Lower bounds from spin-reflection positivity for a 16-site piece of the square lattice in the attractive Hubbard model

The sites, with one orbital each, lie on a square grid:

 1   2   3   4
 5   6   7   8
     9      10  11
    12  13  14
    15  16

The 20 nearest-neighbour bonds are 1–2–3–4, 5–6–7–8, 10–11, 12–13–14, 15–16, 1–5, 2–6, 3–7, 4–8, 6–9, 8–10, 9–12, 10–14, 12–15 and 13–16. The Hamiltonian is H = −Σ tᵢⱼhᵢⱼ + U Σ nᵢ↑nᵢ↓, where hᵢⱼ = Σσ (c†ᵢσ cⱼσ + h.c.) hops along a bond. The hopping tᵢⱼ is −0.3 on the diagonals 1–6, 2–5, 2–7, 3–6, 3–8, 4–7, 5–9, 7–9, 7–10, 8–11, 9–13, 10–13, 11–14, 12–16, 13–15 and 14–16, and 1 on the other bonds, with U = −1.

E(N) is the lowest energy of this finite lattice model with N electrons. We certify E(4) and its even neighbours.

Bounds are rounded outwards (lower ones down, upper ones up), unless marked ≈. Differences and percentages come from the printed numbers.

Every multiplet of 4 electrons has a state with two of each spin. Its amplitudes form a 120×120 matrix W, indexed by the up and down occupations a and b. H acts as L(W) = TW + WT + D∘W, where T is the one-body operator for two spinless fermions, ∘ multiplies entries and D(a, b) = −a·b. So D is minus a Gram matrix.

Replacing a Hermitian W by |W| can't raise that term and changes no other, so some lowest state has W₀ ⪰ 0 (Lieb). If W ≻ 0 and L(W) ⪰ eW, then E(4) tr(W₀W) = tr(W₀L(W)) ≥ e tr(W₀W). This matrix form of Barta's bound needs only 120×120 factorizations for 14,400 amplitudes. The one-electron levels are −2.189, −1.887, −1.742, −1.346, −1.234, −1.005, −0.833, −0.504, −0.083, 0.025, 0.302, 0.832, 1.389, 2.231, 2.675 and 3.368. W = 1 has L(W) = 2T − 2, so the lowest two give e ≈ 2×(−4.076) − 2 = −10.152. The best determinant found gives −8.53153 and a converged Lanczos vector −8.62213. Errors below are measured from the latter, as shares of the correlation energy between the two, 0.09060.

The matrix exp(−βT) is a number-projected BCS state, and multiplying its entries by exp(−gD), a Gutzwiller factor, keeps it positive. With tr W² = 1 and δ = 10⁻⁷ added to the diagonal, the largest e and the Rayleigh quotient bracket E(4) (a dash is below −100):

β | g = 0 | g = 0.05 | g = 0.1 | g = 0.2 | g = 0.3
0.3 | [−9.38, −5.9] | [−9.40, −5.7] | [−9.43, −5.6] | [−9.47, −5.4] | [−9.52, −5.2]
0.5 | [−9.14, −6.9] | [−9.16, −6.8] | [−9.18, −6.7] | [−9.23, −6.5] | [−9.28, −6.3]
0.7 | [−17.1, −7.4] | [−9.01, −7.4] | [−9.03, −7.3] | [−9.08, −7.1] | [−9.13, −6.9]
1.5 | [–, −8.22] | [−28, −8.23] | [−11.1, −8.22] | [−8.81, −8.17] | [−8.84, −8.07]
3 | [–, −8.47] | [−36, −8.49] | [−18.5, −8.51] | [−11.4, −8.51] | [−9.7, −8.47]
10 | [–, −8.51] | [−53, −8.540] | [−36, −8.560] | [−26, −8.578] | [−23, −8.564]

The best lower bound here, at β = 1.5 and g = 0.2, errs by 207%, and the best upper bound, at β = 10 and g = 0.2, by 49%. The latter state's own lower bound is worse than that of W = 1. Lanczos vectors grown from W = 1 needn't be positive, so δ is tuned for their lower bounds.

steps | least eigenvalue of W | δ | E(4) ≥ | error | E(4) ≤ | error
4 | −0.04 | 0.1 | −9.23 | 671% | −7.414 | >1000%
8 | −0.01 | 0.1 | −8.86 | 263% | −8.442 | 199%
12 | −0.005 | 0.1 | −8.92 | 329% | −8.573 | 54%
16 | −0.007 | 0.3 | −9.32 | 770% | −8.603 | 21%
24 | −5×10⁻⁴ | 0.01 | −8.80 | 196% | −8.62159 | 0.60%
32 | −5×10⁻⁵ | 0.001 | −8.701 | 87% | −8.62211 | 0.022%

After 98 Lanczos steps, W's eigenvalues begin 0.974, 0.129, 0.099, 0.085 and 0.076. With δ = 10⁻⁷ it proves −8.62214 ≤ E(4) ≤ −8.62213, in 0.09 s. Other sectors go the same way.

N | size of W | free electrons | E(N) ≥ | E(N) ≤ | E(N) − E(N − 2)
2 | 16 | −4.378 | −4.5642 | −4.5641 | –
4 | 120 | −8.152 | −8.6222 | −8.6221 | [−4.0581, −4.0579]
6 | 560 | −11.636 | −12.4787 | −12.4785 | [−3.8566, −3.8563]

So at N = 4 the next pair costs 0.2013 to 0.2018 more than the last, against 0.290 for free electrons.